BeHe₄¹¹⁺ as a bow tie: a two-sided bound from Temple's inequality, with the next level bounded by Sturmians

An electron moves around these fixed nuclei, with positions (x, y, z) in bohr:
  1: charge 4 at (0, 0, 0)
  2: charge 2 at (0.696, 0.32, 0)
  3: charge 2 at (0.696, −0.32, 0)
  4: charge 2 at (−0.696, 0.32, 0)
  5: charge 2 at (−0.696, −0.32, 0)
E is the ground-state energy. In atomic units, without the constant repulsion between the nuclei, H = −∇²/2 + V, where V is the sum over the nuclei of −(charge)/(distance from the nucleus). Write Δ for ∇².
A variational calculation with many Gaussians gives E ≈ −18.523 (computed). It guides the search, but the proof does not rely on it. The task is to bound E from both sides, without a basis set. Proved bounds are rounded outwards at each step, and the window comes from the printed bounds.

Let E₁ be the next level among states that are even in x, y and z, as the lowest one is. On these states (H − E)(H − E₁) ≥ 0, as no level lies between. For a trial state with mean ⟨H⟩ < E₁ and variance σ² = ⟨H²⟩ − ⟨H⟩², that gives
  ⟨H⟩ − σ²/(E₁ − ⟨H⟩) ≤ E ≤ ⟨H⟩ (Temple's inequality).
E₁ may be replaced by a proved lower bound that is still above ⟨H⟩, but not by a variational estimate, which is too high. So first bound E₁ from below.

Let T = (k² − ∇²)/2. By the Birman–Schwinger principle, H has as many levels below −k²/2 as −kT⁻¹V has eigenvalues above k. For one nucleus of charge Z, that operator's eigenvalues are Z/n, and its eigenfunctions are the Sturmians of shell n, which are hydrogen-like orbitals that all have the exponent k. Keep the shells n ≤ N on each nucleus, and raise its other eigenvalues to Z/(N + 1). In the inner product ⟨f|T|g⟩, that gives
  −kT⁻¹V ≤ C + F,
where the number C is the sum of Z/(N + 1) over the nuclei, and F is the sum of Z(1/n − 1/(N + 1)) times the projection on each shell that is kept. F has finite rank, so its eigenvalues are those of a small matrix of the Sturmians' overlaps. These are polynomials times exponentials, such as (1 + kR) exp(−kR) for two 1s Sturmians a distance R apart. If C plus F's second largest eigenvalue on these states is at most k, then E₁ ≥ −k²/2. Each step tries one more shell on each group of nuclei, up to N = 3, and keeps the best if it gains enough. Here are the smallest such k, rounded up, as shells are added, where N is listed for the groups of nuclei {1} and {2, 3, 4, 5}:
  N | size of the matrix | C | k | F's two largest eigenvalues | −k²/2, rounded down
  1, 1 | 2 | 6.000 | 7.06 | 2.007, 1.054 | −25.0
  2, 1 | 3 | 5.333 | 6.48 | 2.678, 1.144 | −21.0
  1, 2 | 5 | 4.667 | 6.12 | 2.138, 1.445 | −18.8 (kept)
  2, 2 | 6 | 4.000 | 5.61 | 2.860, 1.609 | −15.8 (kept)
  1, 3 | 11 | 4.000 | 5.67 | 2.514, 1.668 | −16.1
  3, 2 | 9 | 3.667 | 5.52 | 3.209, 1.853 | −15.3
  2, 3 | 12 | 3.333 | 5.19 | 3.318, 1.852 | −13.5 (kept)
  3, 3 | 15 | 3.000 | 5.11 | 3.683, 2.108 | −13.1 (kept)
At k = 5.11, the condition was verified in interval arithmetic, which proves E₁ ≥ −13.1.

Terms that are alike share a coefficient, and are written as sums:
  Σ is over all the nuclei
  Σ_A is over nucleus 1
  Σ_B is over nuclei 2, 3, 4 and 5
  Σ_K is over the pairs (2, 3) and (4, 5), 0.64 apart
  Σ_L is over the pairs (1, 2), (1, 3), (1, 4) and (1, 5), 0.77 apart
  Σ_T is over the triples (1, 2, 3) and (1, 4, 5)
Inside a sum, a, b and d are the electron's distances from the first, second and third nucleus. So |∇a| = 1 and Δa = 2/a, and c = ∇a·∇b is the cosine of the angle between the directions to the two nuclei. Also r² = x² + y² + z².

Now take ψ = P, with P a combination of Slater-like functions, so that Hψ = VP − ΔP/2. The variance is the mean square of Hψ/ψ − ⟨H⟩, the deviation of the local energy. The tables of regions show where that is large, but do not steer the search. Each round scans a fixed list of functions, with exponents and constants sized from the variational calculation, skipping any that are nearly combinations of those in use. Of the candidates that do not raise ⟨H⟩ too far, it keeps the one that gives the least σ². The others shown are sampled afterwards, favouring a low σ² or ⟨H⟩ but leaving out near-ties with the one kept. These rounds are only computed, and the last state is then treated rigorously.

Using the computed E, draw an exponent at random near 0.9√(−2E), and round it. Start with equal orbitals on all the nuclei, P = Σ(exp(−5.4a)).
Then ⟨H⟩ ≈ −13.398 and σ² ≈ 210. Temple's correction is about 210/0.30 ≈ 700.

Round 1. The variance comes from these regions:
  region | probability | share of σ² | mean deviation there
  within 0.2 of nucleus 1 | 6% | 2% | −3
  within 0.2 of nucleus 2, 3, 4 or 5 | 24% | 84% | 15
  in between | 61% | 12% | −5
  over 0.5 from every nucleus | 9% | 2% | −6
Some of the candidates have these Laplacians:
  f = Σ_A(a² exp(−10a)), Δf = Σ_A((6 − 60a + 100a²) exp(−10a)).
  f = Σ_L(b exp(−5.4a)), Δf = Σ_L((2/b − 10.8b/a + 29.16b − 10.8c) exp(−5.4a)).
  f = z² exp(−10√(0.1 + r²)), Δf = (2 + 100r²z²/(0.1 + r²) + 10r²z²/((0.1 + r²)√(0.1 + r²)) − 70z²/√(0.1 + r²)) exp(−10√(0.1 + r²)).
  f = Σ_L(exp(−4.32a − 1.08b)), Δf = Σ_L((−8.64/a − 2.16/b + 1.1664(17 + 8c)) exp(−4.32a − 1.08b)).
  f = Σ_L((a + b) exp(−2.7a − 2.7b)), Δf = Σ_L((2/a − 5.4(a + b)/a + 2/b − 5.4(a + b)/b − 10.8(1 + c) + 14.58(1 + c)(a + b)) exp(−2.7a − 2.7b)).
With the coefficients that minimize σ² for each of the 89 candidates, the results include:
  function | its coefficient | ⟨H⟩ | σ²
  Σ_A(a² exp(−10a)) | 67 | −15.80 | 150
  Σ_L(b exp(−5.4a)) | 6.5 | −17.96 | 44.4
  z² exp(−10√(0.1 + r²)) | 220 | −14.05 | 192
  Σ_L(exp(−4.32a − 1.08b)) | 25 | −18.39 | 3.34
  Σ_L((a + b) exp(−2.7a − 2.7b)) | 9.9 | −17.16 | 18.8
  Σ_T((a + b + d) exp(−1.8a − 1.8b − 1.8d)) | 15 | −16.46 | 18.1
Keep Σ_L(exp(−4.32a − 1.08b)). Rounded, P = Σ(exp(−5.4a)) + 20 Σ_L(exp(−4.32a − 1.08b)).
Then ⟨H⟩ ≈ −18.40 and σ² ≈ 3.4. Temple's correction is about 3.4/5.3 ≈ 0.64.

Round 2. The variance comes from these regions:
  region | probability | share of σ² | mean deviation there
  within 0.2 of nucleus 1 | 26% | 74% | 2.0
  within 0.2 of nucleus 2, 3, 4 or 5 | 1% | 3% | −2.0
  in between | 64% | 19% | −0.6
  over 0.5 from every nucleus | 9% | 4% | −1.1
Some of the candidates have these Laplacians:
  f = exp(−5.4√(0.3 + r²)), Δf = (29.16r²/(0.3 + r²) + 5.4r²/((0.3 + r²)√(0.3 + r²)) − 16.2/√(0.3 + r²)) exp(−5.4√(0.3 + r²)).
  f = Σ_L(exp(−2.7a − 2.7b)), Δf = Σ_L((−5.4/a − 5.4/b + 14.58(1 + c)) exp(−2.7a − 2.7b)).
  f = Σ_K(b exp(−5.4a) + a exp(−5.4b)), Δf = Σ_K((2/b − 10.8b/a + 29.16b − 10.8c) exp(−5.4a) + (2/a − 10.8a/b + 29.16a − 10.8c) exp(−5.4b)).
  f = Σ_B(a exp(−5.4a)), Δf = Σ_B((2/a − 21.6 + 29.16a) exp(−5.4a)).
  f = Σ_L(ab exp(−7.5a − 7.5b)), Δf = Σ_L((2a/b + 2b/a − 15a(2 + c) − 15b(2 + c) + 2c + 112.5ab(1 + c)) exp(−7.5a − 7.5b)).
With the coefficients that minimize σ² for each of the 88 candidates, the results include:
  function | its coefficient | ⟨H⟩ | σ²
  Σ_L((a + b) exp(−2.7a − 2.7b)) | 9.4 | −18.509 | 0.228
  exp(−5.4√(0.3 + r²)) | 48 | −18.481 | 0.545
  Σ_L(exp(−2.7a − 2.7b)) | 28 | −18.511 | 0.367
  Σ_T((a + b + d) exp(−1.8a − 1.8b − 1.8d)) | 15 | −18.495 | 0.439
  Σ_K(b exp(−5.4a) + a exp(−5.4b)) | −3.3 | −18.393 | 3.07
  Σ_B(a exp(−5.4a)) | 3.0 | −18.460 | 2.64
  Σ_L(ab exp(−7.5a − 7.5b)) | 960 | −18.436 | 1.65
Keep Σ_L((a + b) exp(−2.7a − 2.7b)). Rounded, P = Σ(exp(−5.4a)) + 17 Σ_L(exp(−4.32a − 1.08b)) + 9 Σ_L((a + b) exp(−2.7a − 2.7b)).
Then ⟨H⟩ ≈ −18.510 and σ² ≈ 0.23. Temple's correction is about 0.23/5.4 ≈ 0.043.

Round 3. The variance comes from these regions:
  region | probability | share of σ² | mean deviation there
  within 0.2 of nucleus 1 | 21% | 11% | 0.08
  within 0.2 of nucleus 2, 3, 4 or 5 | 2% | 15% | −0.7
  in between | 65% | 40% | −0.12
  over 0.5 from every nucleus | 12% | 34% | 0.6
Some of the candidates have these Laplacians:
  f = Σ_L(ab exp(−5a − 5b)), Δf = Σ_L((2a/b + 2b/a − 10a(2 + c) − 10b(2 + c) + 2c + 50ab(1 + c)) exp(−5a − 5b)).
  f = Σ_L(ab exp(−2.7a − 2.7b)), Δf = Σ_L((2a/b + 2b/a − 5.4a(2 + c) − 5.4b(2 + c) + 2c + 14.58ab(1 + c)) exp(−2.7a − 2.7b)).
  f = Σ_L(exp(−5.4b)/(1 + a)), Δf = Σ_L((−10.8/(b(1 + a)) + 29.16/(1 + a) − 2/(a(1 + a)²) + 10.8c/(1 + a)² + 2/(1 + a)³) exp(−5.4b)).
  f = Σ_A(a² exp(−15a)), Δf = Σ_A((6 − 90a + 225a²) exp(−15a)).
  f = exp(−10√(0.1 + r²)), Δf = (100r²/(0.1 + r²) + 10r²/((0.1 + r²)√(0.1 + r²)) − 30/√(0.1 + r²)) exp(−10√(0.1 + r²)).
  f = Σ_L((a + b)² exp(−2.7a − 2.7b)), Δf = Σ_L((4(a + b)/a − 5.4(a + b)²/a + 4(a + b)/b − 5.4(a + b)²/b + 4(1 + c) − 21.6(1 + c)(a + b) + 14.58(1 + c)(a + b)²) exp(−2.7a − 2.7b)).
With the coefficients that minimize σ² for each of the 87 candidates, the results include:
  function | its coefficient | ⟨H⟩ | σ²
  Σ_L(ab exp(−5a − 5b)) | 65 | −18.5181 | 0.136
  Σ_L(ab exp(−2.7a − 2.7b)) | −51 | −18.5208 | 0.0599
  Σ_K(exp(−5.4b)/(0.3 + a) + exp(−5.4a)/(0.3 + b)) | −3.7 | −18.5153 | 0.145
  Σ_L(exp(−5.4b)/(1 + a)) | −2.6 | −18.5183 | 0.100
  Σ_A(a² exp(−15a)) | 32 | −18.5108 | 0.215
  exp(−10√(0.1 + r²)) | 7.3 | −18.5106 | 0.216
  Σ_L((a + b)² exp(−2.7a − 2.7b)) | −5.2 | −18.5210 | 0.0660
Keep Σ_L(ab exp(−2.7a − 2.7b)). Rounded, P = Σ(exp(−5.4a)) + 40 Σ_L(exp(−4.32a − 1.08b)) + 44 Σ_L((a + b) exp(−2.7a − 2.7b)) − 51 Σ_L(ab exp(−2.7a − 2.7b)).
Then ⟨H⟩ ≈ −18.521 and σ² ≈ 0.060. Temple's correction is about 0.060/5.4 ≈ 0.011.

Round 4. The variance comes from these regions:
  region | probability | share of σ² | mean deviation there
  within 0.2 of nucleus 1 | 21% | 7% | 0.04
  within 0.2 of nucleus 2, 3, 4 or 5 | 2% | 21% | within ±0.05
  in between | 66% | 60% | −0.01
  over 0.5 from every nucleus | 11% | 12% | −0.04
Some of the candidates have these Laplacians:
  f = Σ_L((a − b)² exp(−2.7a − 2.7b)), Δf = Σ_L((4(a − b)/a − 5.4(a − b)²/a − 4(a − b)/b − 5.4(a − b)²/b + 4(1 − c) + 14.58(1 + c)(a − b)²) exp(−2.7a − 2.7b)).
  f = Σ_A(a² exp(−5.4a)), Δf = Σ_A((6 − 32.4a + 29.16a²) exp(−5.4a)).
  f = Σ_K(exp(−2.7a − 5.4b) + exp(−5.4a − 2.7b)), Δf = Σ_K((−5.4/a − 10.8/b + 7.29(5 + 4c)) exp(−2.7a − 5.4b) + (−10.8/a − 5.4/b + 7.29(5 + 4c)) exp(−5.4a − 2.7b)).
  f = Σ_K(b² exp(−5.4a) + a² exp(−5.4b)), Δf = Σ_K((6 − 10.8b²/a + 29.16b² − 21.6bc) exp(−5.4a) + (6 − 10.8a²/b + 29.16a² − 21.6ac) exp(−5.4b)).
With the coefficients that minimize σ² for each of the 86 candidates, the results include:
  function | its coefficient | ⟨H⟩ | σ²
  Σ_L((a − b)² exp(−2.7a − 2.7b)) | −2.1 | −18.5209 | 0.0593
  Σ_A(a² exp(−5.4a)) | 23 | −18.5211 | 0.0535
  Σ_K(exp(−2.7a − 5.4b) + exp(−5.4a − 2.7b)) | 8.4 | −18.5214 | 0.0400
  Σ_K(exp(−5.4b)/(1 + a) + exp(−5.4a)/(1 + b)) | −2.7 | −18.5218 | 0.0382
  Σ_K(b² exp(−5.4a) + a² exp(−5.4b)) | −0.95 | −18.5213 | 0.0412
Keep Σ_K(exp(−5.4b)/(1 + a) + exp(−5.4a)/(1 + b)). Rounded, P = Σ(exp(−5.4a)) − 21 Σ_L(exp(−4.32a − 1.08b)) − 18 Σ_L((a + b) exp(−2.7a − 2.7b)) + 19 Σ_L(ab exp(−2.7a − 2.7b)) − 2.7 Σ_K(exp(−5.4b)/(1 + a) + exp(−5.4a)/(1 + b)).
Then ⟨H⟩ ≈ −18.5218 and σ² ≈ 0.039. Temple's correction is about 0.039/5.4 ≈ 0.0072.

Round 5. The variance comes from these regions:
  region | probability | share of σ² | mean deviation there
  within 0.2 of nucleus 1 | 21% | 20% | 0.10
  within 0.2 of nucleus 2, 3, 4 or 5 | 2% | 16% | −0.1
  in between | 66% | 55% | −0.03
  over 0.5 from every nucleus | 11% | 9% | −0.03
Some of the candidates have these Laplacians:
  f = Σ_B(exp(−5.4a)/(1 + a)), Δf = Σ_B((−10.8/(a(1 + a)) + 29.16/(1 + a) − 2/(a(1 + a)²) + 10.8/(1 + a)² + 2/(1 + a)³) exp(−5.4a)).
  f = z² exp(−5.4√(0.1 + r²))/(0.1 + r²), Δf = (2/(0.1 + r²) − 37.8z²/((0.1 + r²)√(0.1 + r²)) − 14z²/(0.1 + r²)² + 29.16r²z²/(0.1 + r²)² + 27r²z²/((0.1 + r²)²√(0.1 + r²)) + 8r²z²/(0.1 + r²)³) exp(−5.4√(0.1 + r²)).
  f = exp(−10√(0.3 + r²)), Δf = (100r²/(0.3 + r²) + 10r²/((0.3 + r²)√(0.3 + r²)) − 30/√(0.3 + r²)) exp(−10√(0.3 + r²)).
With the coefficients that minimize σ² for each of the 85 candidates, the results include:
  function | its coefficient | ⟨H⟩ | σ²
  Σ_B(exp(−5.4a)/(1 + a)) | −0.16 | −18.5219 | 0.0377
  z² exp(−5.4√(0.1 + r²))/(0.1 + r²) | −2.5 | −18.5221 | 0.0295
  exp(−10√(0.3 + r²)) | 22 | −18.5218 | 0.0375
Keep z² exp(−5.4√(0.1 + r²))/(0.1 + r²). Rounded, P = Σ(exp(−5.4a)) − 20 Σ_L(exp(−4.32a − 1.08b)) − 17.4 Σ_L((a + b) exp(−2.7a − 2.7b)) + 19 Σ_L(ab exp(−2.7a − 2.7b)) − 2.6 Σ_K(exp(−5.4b)/(1 + a) + exp(−5.4a)/(1 + b)) − 3z² exp(−5.4√(0.1 + r²))/(0.1 + r²).
Then ⟨H⟩ ≈ −18.5221 and σ² ≈ 0.030. Temple's correction is about 0.030/5.4 ≈ 0.0056.
One more round finds a smaller σ², but it is below the search's preset floor on σ², so that state is not kept, and the search stops.

For the last state kept, integration with interval arithmetic on boxes, with separate bounds at the nuclei and far away, gives −18.52256 ≤ ⟨H⟩ ≤ −18.52164 and σ² ≤ 0.0301. Temple's correction is at most 0.0301/5.42 ≤ 0.00556, which proves −18.52812 ≤ E ≤ −18.52164, a window of 0.0065.